Certifying the spin gap of an eight-site piece of the triangular lattice in the Hubbard model

The sites, with one orbital each, lie on a triangular grid:

 1   2   3
       4   5
 6   7   8

The 11 nearest-neighbour bonds are 1–2–3–4–5, 6–7–8, 2–4, 3–5, 4–7, 4–8 and 5–8. The Hamiltonian is H = −Σ tᵢⱼhᵢⱼ + U Σ nᵢ↑nᵢ↓, where hᵢⱼ = Σσ (c†ᵢσ cⱼσ + h.c.) hops along a bond. The hopping tᵢⱼ is 0.5 on 2–3 and 7–8, and 1 on the other bonds, with U = 6.

For seven electrons in this finite lattice model, E(S) is the lowest energy with total spin S. Which spin lies lowest, and by how much?

Bounds are rounded outwards (lower ones down, upper ones up). Gaps and percentages come from the rounded numbers.

The one-electron levels are −3.049, −1.118, −0.912, 0, 0.483, 1.118, 1.525 and 1.953, so seven free electrons leave an open shell, with one in the orbital at 0. Site by site, the frontier orbital is (0.32, 0, −0.63, 0, 0, −0.32, 0, 0.63) at 0.

S | multiplets | free electrons | E(S) ≤ (numerical eigenvector)
1/2 | 2,352 | −10.16 | −5.469
3/2 | 1,344 | −8.76 | −4.895
5/2 | 216 | −6.53 | −4.243
7/2 | 8 | −1.95 | −1.952

The trial states suggest Δ = E(3/2) − E(1/2) ≈ 0.574, but a positive lower bound on Δ needs a lower bound on E(3/2) above −5.469. We minimize ⟨H⟩ over moments for which ⟨A†B⟩ is a positive semidefinite matrix, and verify the dual solution in interval arithmetic. The sector enters as ⟨A†Z⟩ = 0 for Z = Σnᵢ − 7 and the total Sᶻ − S and S⁺, which annihilate a multiplet's top state. Moments are averaged over the symmetry (1↔6, 2↔7, 3↔8). Rung 0 draws A and B from 1, cᵢσ, nᵢ, nᵢ↑nᵢ↓, cᵢ↑cᵢ↓ and the spins Sᵢ, and each later rung adds a family, all together with adjoints, spin-rotated images and i ↔ j.

rung | added | moments | seconds | E(1/2) ≥ | E(3/2) ≥ | Δ ≥ | Δ ≤
0 | – | 214 and 214 | 0.1 | −10.158 | −8.763 | −3.294 | 5.263
1 | nᵢ↓cᵢ↑ on the 8 sites | 304 and 304 | 0.2 | −6.319 | −5.863 | −0.394 | 1.424
2 | Sᶻᵢcⱼ↑ + S⁻ᵢcⱼ↓ on the 11 bonds | 788 and 788 | 1.1 | −5.750 | −5.239 | 0.230 | 0.855
3 | Sᶻᵢcₖ↑ + S⁻ᵢcₖ↓ on the 10 pairs i, k two bonds apart | 1561 and 1561 | 5.5 | −5.643 | −5.160 | 0.309 | 0.748
4 | c†ᵢσ cⱼσ′ and cᵢσ cⱼσ′ on the 11 bonds | 2044 and 2044 | 6.9 | −5.629 | −5.124 | 0.345 | 0.734
5 | nᵢcⱼ↑ on the 11 bonds | 2890 and 2890 | 21 | −5.587 | −5.065 | 0.404 | 0.692
6 | Sᵢ×Sⱼ on the 11 bonds | 3071 and 3071 | 28 | −5.586 | −5.063 | 0.406 | 0.691
7 | S⁺ᵢcⱼ↓ on the 11 bonds | 4001 and 4001 | 65 | −5.577 | −5.026 | 0.443 | 0.682

Rung 2 is the first to prove Δ > 0, and the last bracket is 42% as wide as the expected gap. For the other spins, rung 1 without the condition on S⁺ gives E(S) ≥ −4.686 for all S ≥ 5/2. So the ground state is a doublet, and these bounds put every other spin at least 0.443 higher. Here the sectors are small enough for verified Cholesky factorizations of H − E. With the numerical eigenvectors they give −5.4698 ≤ E(1/2) ≤ −5.4697 and −4.8954 ≤ E(3/2) ≤ −4.8953, so 0.5743 ≤ Δ ≤ 0.5745. The differences of each rung's two lower bounds, 0.456, 0.511, 0.483, 0.505, 0.522, 0.523 and 0.551 from rung 1 on, are only estimates. At rung 4, a rotation-invariant mixture with only ⟨S²⟩ ≥ 15/4 has 903 moments and gives E(3/2) ≥ −5.543, a loss of 0.419. Keeping Sᶻ = 3/2 but dropping the condition on S⁺ gives −5.125, a loss of 0.001.

Some uncertified moments at rung 7, beside the symmetry-averaged trial states', are:

moment | S = 1/2, optimum | S = 1/2, trial | S = 3/2, optimum | S = 3/2, trial
⟨Sᶻ₁⟩ | 0.094 | 0.077 | 0.324 | 0.308
⟨Sᶻ₂⟩ | −0.035 | −0.046 | 0.154 | 0.153
⟨Sᶻ₃⟩ | 0.226 | 0.275 | 0.225 | 0.254
⟨Sᶻ₄⟩ | −0.022 | −0.032 | −0.021 | −0.029
⟨Sᶻ₅⟩ | −0.048 | −0.078 | 0.114 | 0.099
⟨h₁₂⟩ | 1.024 | 1.067 | 0.588 | 0.592
⟨h₂₃⟩ | 0.365 | 0.272 | 0.395 | 0.330
⟨h₂₄⟩ | 0.640 | 0.579 | 0.686 | 0.624
⟨h₃₄⟩ | 0.743 | 0.755 | 0.732 | 0.754
⟨h₃₅⟩ | 0.782 | 0.772 | 0.745 | 0.736
⟨h₄₅⟩ | 0.834 | 0.910 | 0.734 | 0.796
electrons per orbital at −1.118 | 1.572 | 1.572 | 1.367 | 1.376
electrons per orbital at −0.912 | 1.557 | 1.563 | 1.241 | 1.205
electrons per orbital at 0.000 | 0.989 | 0.992 | 0.980 | 0.992
electrons per orbital at 0.483 | 0.424 | 0.359 | 0.781 | 0.726
electrons per orbital at 1.118 | 0.350 | 0.395 | 0.537 | 0.607

For other values of U the first rungs give these lower bounds on Δ.

U | E(1/2) ≤ | E(3/2) ≤ | difference | rung 1 | rung 2 | rung 3 | rung 4
−8 | −28.611 | −22.101 | 6.510 | 5.343 | 5.820 | 5.882 | 6.043
−2 | −13.662 | −11.546 | 2.116 | 1.762 | 1.894 | 1.933 | 1.993
1 | −8.831 | −7.652 | 1.179 | 1.021 | 1.109 | 1.128 | 1.138
2 | −7.782 | −6.772 | 1.010 | 0.587 | 0.839 | 0.880 | 0.899
4 | −6.342 | −5.594 | 0.748 | −0.047 | 0.458 | 0.523 | 0.549
8 | −4.909 | −4.448 | 0.461 | −0.576 | 0.091 | 0.179 | 0.221
16 | −3.886 | −3.634 | 0.252 | −0.799 | −0.138 | −0.035 | 0.006